Moment hierarchy for the spin-1/2 XY model on the plaquette square lattice, J = (1, 0.5)

Spins 1/2 with Pauli matrices X, Y, Z sit on the infinite plaquette square lattice. Its 2D cell has four sites (A1 to A4), and A2(0,−1) is A2 shifted by (0,−1) cells. Each cell's eight bonds form two symmetry classes:
class 1, J₁ = 1: A1–A2, A1–A4, A2–A3, A3–A4 (making squares)
class 2, J₂ = 0.5: A1–A2(0,−1), A1–A4(−1,0), A2–A3(−1,0), A3–A4(0,1) (making squares)
H = Σ J (XᵢXⱼ + YᵢYⱼ) counts each bond once. Bound the ground-state energy per site, e.

Bounds and proved ranges are rounded outwards (lower ends down, upper ends up). Gaps and percentages come from the printed numbers.

Let t₁, t₂ be the means of ⟨XX + YY⟩ over each class. Then e = t₁ + 0.5 t₂. Averaged over spin rotations about z, a bond has ⟨XX⟩ = ⟨YY⟩ = t/2. Squares give a first bound. Products are symmetrized, so that anticommuting strings cancel, and a string outside H is bounded by ±1.
Call A1 site 0 and A2, A4, A2(0,−1), A4(−1,0) sites 1 to 4, with T₁ = X₀X₁+X₀X₂+Y₀Y₁+Y₀Y₂ and T₂ = X₀X₃+X₀X₄+Y₀Y₃+Y₀Y₄. For V = 4.8 + T₁ + 0.5 T₂,
  0 ≤ V² = 23.04 + 9.6 T₁ + 4.8 T₂ + T₁² + T₁T₂ + 0.25 T₂².
On average T₁ = 2t₁, T₂ = 2t₂, T₁² ≤ 12, T₁T₂ ≤ 8 and T₂² ≤ 12, so 19.2 t₁ + 9.6 t₂ ≥ −46.04.
Multiplying by 5/96 gives e ≥ −2.3980.

Any state bounds e from above. These repeat a unit along the given cell vectors, perhaps with commuting or disjoint gates on top, so that interval arithmetic can evaluate them on the infinite lattice.
optimized unit | repeated by | e ≤
four unentangled spins | (1,0) (0,1) | −1.5 + 10⁻⁶
four spins with 8 commuting gates exp(−iθSᶻSᶻ), one a bond, in local axes | (1,0) (0,1) | −1.6411
one 16-site cluster | (2,0) (0,2) | −1.6564
one 16-site cluster joined by three 4-site gates | (2,0) (1,−2) | −1.6685

The matrix ⟨P†Q⟩ over any list of operators is positive semidefinite in every state. A ground state averaged over symmetries keeps its energy, so entries can be equated under translations and 8 point operations, and many vanish or coincide by spin symmetries and time reversal. Optimizing over the remaining entries, or moments, is a semidefinite program, whose dual certificate is verified in interval arithmetic. The list is centred on A1, with 1 included, and reach is the sum of an operator's sites' distances from the centre, in bonds. For example, with A1, A2, A2(0,−1), A4 as sites 0 to 3, the matrix's real part includes
P \ Q | X₀ | X₁ | X₂ | iZ₀Y₂ | iZ₀Y₃
X₀ | 1 | (1/2)t₁ | (1/2)t₂ | (1/2)t₂ | (1/2)t₁
X₁ | (1/2)t₁ | 1 | ⟨X₁X₂⟩ | 0 | 0
X₂ | (1/2)t₂ | ⟨X₁X₂⟩ | 1 | −⟨Z₀Z₂⟩ | 0
iZ₀Y₂ | (1/2)t₂ | 0 | −⟨Z₀Z₂⟩ | 1 | ⟨Y₂Y₃⟩
iZ₀Y₃ | (1/2)t₁ | 0 | 0 | ⟨Y₂Y₃⟩ | 1

rung | operators added (how many) | moments | e ≥ | relative gap to −1.6685 | uncertified t₁, t₂ | seconds
1 | X, Y, Z to reach 1 (15); H's own bond strings to reach 1 (8) | 12 | −2.1214 | 27% | −1.41, −1.41 | <0.1
2 | X, Y, Z to reach 3 (75); H's own bond strings to reach 5 (72) | 213 | −2.1214 | 27% | −1.41, −1.41 | <0.1
3 | other Pauli strings on bonds to reach 3 (112) | 456 | −1.7489 | 4.8% | −1.25, −1.00 | 0.3
4 | products of spins two steps apart to reach 2 (126) | 1144 | −1.7310 | 3.7% | −1.24, −0.98 | 1
5 | three-spin products to reach 2 (162) | 1254 | −1.7247 | 3.4% | −1.24, −0.97 | 2
6 | X, Y, Z to reach 6 (255); other Pauli strings on bonds to reach 5 (252); products of spins two steps apart to reach 4 (414); three-spin products to reach 3 (486) | 6986 | −1.6997 | 1.9% | −1.23, −0.94 | 74
Three-spin products live on connected triples.

Starting from rung 5's −1.7247, each group of operators is either dropped or extended by one shell, and the extensions' gains were used to choose rung 6:
operators | e ≥ if dropped | next reach (how many) | moments | e ≥ if extended
X, Y, Z | −1.7427 | 4 (123) | 1834 | −1.7175
H's own bond strings | −1.7252 | 7 (128) | 1640 | −1.7242
other Pauli strings on bonds | −1.7340 | 5 (252) | 2042 | −1.7166
products of spins two steps apart | −1.7360 | 4 (414) | 3188 | −1.7143
three-spin products | −1.7310 | 3 (486) | 1655 | −1.7203
Dropping X, Y, Z costs most, 0.018 or 32% of that rung's gap. Of the extensions that were run, that of products of spins two steps apart gains most, 0.0104 or 19% of that rung's gap.

Rung 6 raises the −2.3980 worked out above to −1.6997, with a separate certificate that isn't printed. So −1.6997 ≤ e ≤ −1.6685, which is 0.1685 to 0.1997 below the unentangled state's −1.5. Quantum Monte Carlo on 1024 sites at temperature 1/10 gives an uncertified −1.6787 ± 0.0006, 67% of the way from the lower bound to the upper. Minimizing and maximizing a mean under rung 5 and e ≤ −1.6685 bounds it too.
symmetry-averaged mean | rung 6, uncertified | best trial state | proved range
t₁ | −1.230 | −1.204 | −1.342 to −1.084
t₂ | −0.940 | −0.930 | −1.168 to −0.654
XX on A1–A3 (2 steps) | 0.499 | not run | 0.380 to 0.612
XX on A1–A3(−1,0) (2 steps) | 0.438 | not run | 0.302 to 0.549
XX on A1–A2(1,0) (3 steps) | −0.415 | not run | −0.536 to −0.266
XX on A1–A2(1,−1) (3 steps) | −0.405 | not run | −0.544 to −0.182
XX on A1–A1(1,1) (4 steps) | 0.402 | not run | not run

At other values of J₂, rung 5 and a state with commuting gates, its repeating unit and angles chosen afresh for each row, give these bounds, beside the rung's uncertified means:
J₂ | e ≥ | e ≤ | relative gap | t₁ | t₂ | XX on A1–A3
−0.1 | −1.4261 | −1.2833 | 11% | −1.40 | 0.28 | 0.50
0.1 | −1.4261 | −1.2833 | 11% | −1.40 | −0.28 | 0.50
0.3 | −1.5446 | −1.4532 | 6.3% | −1.30 | −0.80 | 0.51
0.7 | −1.9283 | −1.8416 | 4.7% | −1.19 | −1.06 | 0.50
0.9 | −2.1450 | −2.0509 | 4.6% | −1.15 | −1.11 | 0.49
1.3 | −2.6028 | −2.4872 | 4.6% | −1.08 | −1.17 | 0.47